A wire network of six cells at flux 1/5 per square

· · 1 · ·
· · 1 2 ·
· 3 2 2 4
5 6 2 2 ·

Equal digits mark the unit squares of one cell, and thin wires follow the cells' outlines. With f = 1/5 flux quanta per square, bound the lowest eigenvalue λ of (−i d/ds − a)², where a is the vector potential along a wire and junctions are Kirchhoff. In a superconductor, λ sets the Little–Parks shift of Tc.

Bounds are rounded outwards (lower ones down, upper ones up). Percentages come from the printed bounds.

From the picture's lower left corner, the junctions are at A(3, 3), B(2, 2), C(4, 2), D(1, 1), E(2, 1), F(4, 1), G(1, 0), H(2, 0). A ring of length P whose flux is δ from an integer costs at least (2πδ/P)². Share out each wire's kinetic energy among rings:

cells enclosed | wires | P | flux | level | share | share×level ≥
1 | AB AB′ | 6 | 2/5 | 4π²/225 | 1/2 | 0.0877
3 | BD BE DE | 4 | 1/5 | π²/100 | 1/2 | 0.0493
4 | CF CF′ | 4 | 1/5 | π²/100 | 1/2 | 0.0493
5 | DG DG′ | 4 | 1/5 | π²/100 | 1/2 | 0.0493
5, 6 | DE DG′ EH GH | 6 | 2/5 | 4π²/225 | 1/2 | 0.0877
1, 2, 4 | AB′ AC BE CF′ EH FH | 14 | 8/5 | 4π²/1225 | 1/2 | 0.0161
2, 3, 6 | AB AC BD CF DG FH GH | 12 | 7/5 | π²/225 | 1/2 | 0.0219

No wire's shares may exceed 1 in all, and each wire collects share×level from every ring through it. The phase θ is for later.

wire | cells beside it | ℓ | θ = 2πf∫x dy | share used | cost per probability
AB | 1, 2 | 2 | −6π/5 | 1 | 0.0877 + 0.0219 = 0.1096
AB′ | 1 | 4 | −2π/5 | 1 | 0.0877 + 0.0161 = 0.1038
AC | 2 | 2 | −8π/5 | 1 | 0.0161 + 0.0219 = 0.0380
BD | 3 | 2 | −2π/5 | 1 | 0.0493 + 0.0219 = 0.0712
BE | 2, 3 | 1 | −4π/5 | 1 | 0.0493 + 0.0161 = 0.0654
CF | 2, 4 | 1 | −8π/5 | 1 | 0.0493 + 0.0219 = 0.0712
CF′ | 4 | 3 | −2π | 1 | 0.0493 + 0.0161 = 0.0654
DE | 3, 6 | 1 | 0 | 1 | 0.0493 + 0.0877 = 0.1370
DG | 5, 6 | 1 | −2π/5 | 1 | 0.0493 + 0.0219 = 0.0712
DG′ | 5 | 3 | 0 | 1 | 0.0493 + 0.0877 = 0.1370
EH | 2, 6 | 1 | −4π/5 | 1 | 0.0877 + 0.0161 = 0.1038
FH | 2 | 3 | −8π/5 | 1 | 0.0161 + 0.0219 = 0.0380
GH | 6 | 1 | 0 | 1 | 0.0877 + 0.0219 = 0.1096

The cheapest wire bounds the whole, so λ ≥ 0.0380, set by AC and FH. From above, London's trial state has constant modulus. If its phase winds (0, 1, 0, 0, 0, 0) times around the cells, its loop currents 2πj obey Kirchhoff's equations, with lengths as resistances and winding − flux as the source:

6j₁ − 2j₂ = −2/5
−2j₁ + 10j₂ − j₃ − j₄ − j₆ = 1 − 1
−j₂ + 4j₃ − j₆ = −1/5
−j₂ + 4j₄ = −1/5
4j₅ − j₆ = −1/5
−j₂ − j₃ − j₅ + 4j₆ = −1/5

Thus j ≈ (−0.0802, −0.0406, −0.0852, −0.0601, −0.0751, −0.1002), and Σj×(right side) ≈ 0.09620. Times 4π², over the total length 25, this gives λ ≤ 0.1520. The windings (1, 1, 0, 0, 0, 0) give the next-lowest value, 0.1828.

Solving on each wire gives an exact count. The levels below k² number Σ⌊kℓ/π⌋ plus the negative pivots of the Hermitian matrix with diagonal Σ cot kℓ and off-diagonals −Σexp(iθ)/sin kℓ.

Here every kℓ is below π, so only the pivots count.

k | pivots, A to H | count
0.3423 | 2.65, 5.11, 3.63, 6.94, 5.00, 0.568, 3.77, 0.00020 | 0
0.3424 | 2.65, 5.11, 3.63, 6.94, 5.00, 0.567, 3.77, −0.0076 | 1

The count gives 0.117169 ≤ λ ≤ 0.117238. The rings reach 32% of that upper bound, and London's exceeds it by 30%.

The three methods at this and other fields:

flux f | rings' bound, best shares | λ | London's bound | windings
1/12 | 0.0266 | 0.0555 to 0.0556 | 0.0593 | (0, 1, 0, 0, 0, 0)
1/6 | 0.0413 | 0.0818 to 0.0819 | 0.0930 | (0, 1, 0, 0, 0, 0)
1/5 | 0.0402 | 0.117169 to 0.117238 | 0.152 | (0, 1, 0, 0, 0, 0)
1/4 | 0.0625 | 0.151 to 0.152 | 0.224 | (0, 2, 0, 0, 0, 0)
1/3 | 0.0385 | 0.180 to 0.181 | 0.276 | (1, 2, 0, 0, 0, 0)
5/12 | 0.0279 | 0.140 to 0.141 | 0.279 | (1, 2, 0, 0, 0, 1)
1/2 | 0.0390 | 0.134 to 0.135 | 0.346 | (1, 2, 1, 1, 1, 0)